Electron capture from hydrogen (n = 1) into Na¹⁰⁺ (n = 8)

An electron in ℝ³ has H = −½Δ − 11/r_A − 1/r_B in atomic units, with A and B fixed R apart. In ξ = (r_A+r_B)/R and η = (r_B−r_A)/R, the level 8kσ of NaH¹¹⁺ has axial angular momentum m = 0, no node in ξ and 7 nodes in η, and 9lσ has one more in η (the names are those of the united atom). How close do their energies E come for 15 ≤ R ≤ 25?

Bounds are rounded outwards (lower ones down, upper ones up). Percentages and the tables' bounds on the gap come from the printed numbers.

A's n = 8 parabolic state with n₁ = 0, n₂ = 7 has E ≈ −121/128 − 1/R − 84/(11R²) − 672/(11R³), and B's n = 1 state with n₂ = 0 has E ≈ −1/2 − 11/R. To order 1/R these uncertified curves meet at 10/(57/128) = 22.5, and with all their terms at 21.4. Their combinations have 7 + 0 = 7 or 8 nodes in η.

With E = −2p²/R², 2r_Ar_B(H−E) is the sum of X = −∂(ξ²−1)∂ + p²(ξ²−1) − 12Rξ on ξ > 1 and Y = −∂(1−η²)∂ + p²(1−η²) − 10Rη on |η| < 1. Both levels use X's lowest eigenvalue α, with Y's eighth or ninth β. Those never coincide, so 8kσ and 9lσ can't cross. As α + β grows with p and vanishes at a level, the level is above a trial energy exactly when α + β > 0 there. On Laguerre and Legendre series, X and Y are diagonal plus a sum of squares. Dropping the squares beyond a cut gives exact floors under α and β, and zeroing the coefficients beyond it gives ceilings.
At R = 21.195 and p = 15.14, 8kσ has α ≤ −232.618 and β ≤ 232.604, so α + β ≤ −0.014, and 9lσ has α ≥ −232.62 and β ≥ 232.65, so α + β ≥ 0.03. In Y, 229.2(1−η²) − 212.0η crests at η = −0.46 with the value 278.2, 45.6 above 8kσ's β ≈ 232.6, so the electron has to tunnel from B to A.

At 21.195, cuts at N Laguerre and L Legendre terms give:
N | L | 8kσ | 9lσ | apart by at least | time
2 | 16 | [−3.61, −1.01] | [−2.85, −0.83] | overlap | 10 ms
2 | 18 | [−2.51, −1.01] | [−1.73, −0.91] | overlap | 10 ms
2 | 20 | [−1.36, −1.01] | [−1.08, −0.97] | overlap | 10 ms
2 | 23 | [−1.078, −1.019] | [−1.053, −1.015] | overlap | 10 ms
3 | 26 | [−1.02106, −1.02064] | [−1.02053, −1.02009] | 0.00011 | 10 ms
4 | 29 | [−1.020685, −1.020681] | [−1.020148, −1.020145] | 0.000533 | 10 ms

From 15 to 25 the two trade places. The last column has each one's probability (uncertified) of being on B's side of the crest in Y's potential.
R | 8kσ | 9lσ | gap ≤ | on B
15 | [−1.24, −1.23] | [−1.09, −1.08] | 0.16 | 0.98, 0.05
21.12 | [−1.0224, −1.0223] | [−1.0208, −1.0207] | 0.0017 | 0.96, 0.04
21.17 | [−1.02117, −1.02116] | [−1.02044, −1.02043] | 0.00074 | 0.83, 0.17
21.195 | [−1.0206822, −1.0206821] | [−1.0201456, −1.0201455] | 0.000537 | 0.51, 0.49
21.22 | [−1.02039, −1.02038] | [−1.01969, −1.01968] | 0.00071 | 0.17, 0.83
21.25 | [−1.0202, −1.0201] | [−1.0190, −1.0189] | 0.0013 | 0.05, 0.95
25 | [−1.004, −1.003] | [−0.941, −0.940] | 0.064 | <0.01, >0.99

A table says nothing between its rows, but the product RE falls as R grows, by the virial theorem. So on a stretch [x, y] the gap is at least (y × 9lσ's floor at y − x × 8kσ's ceiling at x)/y. For instance,
on [23.7, 25], (23.7×1.008 − 25×0.941)/25 ≥ 0.0145;
on [22.81, 23.7], (22.81×1.012 − 23.7×0.966)/23.7 ≥ 0.00799;
on [22.24, 22.81], (22.24×1.014 − 22.81×0.984)/22.81 ≥ 0.00466;
on [21.1975, 21.2032], (21.1975×1.02064 − 21.2032×1.02002)/21.2032 ≥ 0.000345;
on [21.1919, 21.1975], (21.1919×1.02073 − 21.1975×1.02011)/21.1975 ≥ 0.000350;
on [21.1858, 21.1919], (21.1858×1.02083 − 21.1919×1.0202)/21.1919 ≥ 0.000336;
on [17.2, 18.7], (17.2×1.143 − 18.7×1.039)/18.7 ≥ 0.0123;
on [15, 17.2], (15×1.239 − 17.2×1.055)/17.2 ≥ 0.0255.
32 stretches prove a gap of at least 0.000300, 57 stretches (1.0 s) prove 0.000500, and 100 stretches (1.7 s) prove 0.000528. So the least gap is in [0.000528, 0.000537], which fixes it to 1.7%; its top end is 0.11% of hydrogen's n = 1 binding energy.

The slopes of the two series differ by 10/R² − 15.3/R³ − 183/R⁴ = 0.0197 at R = 21.2. With that, Landau–Zener theory (no bound) gives even odds of capture in one passage at the radial speed π(0.000537)²/(2 ln 2 × 0.0197) = 3.3×10⁻⁵.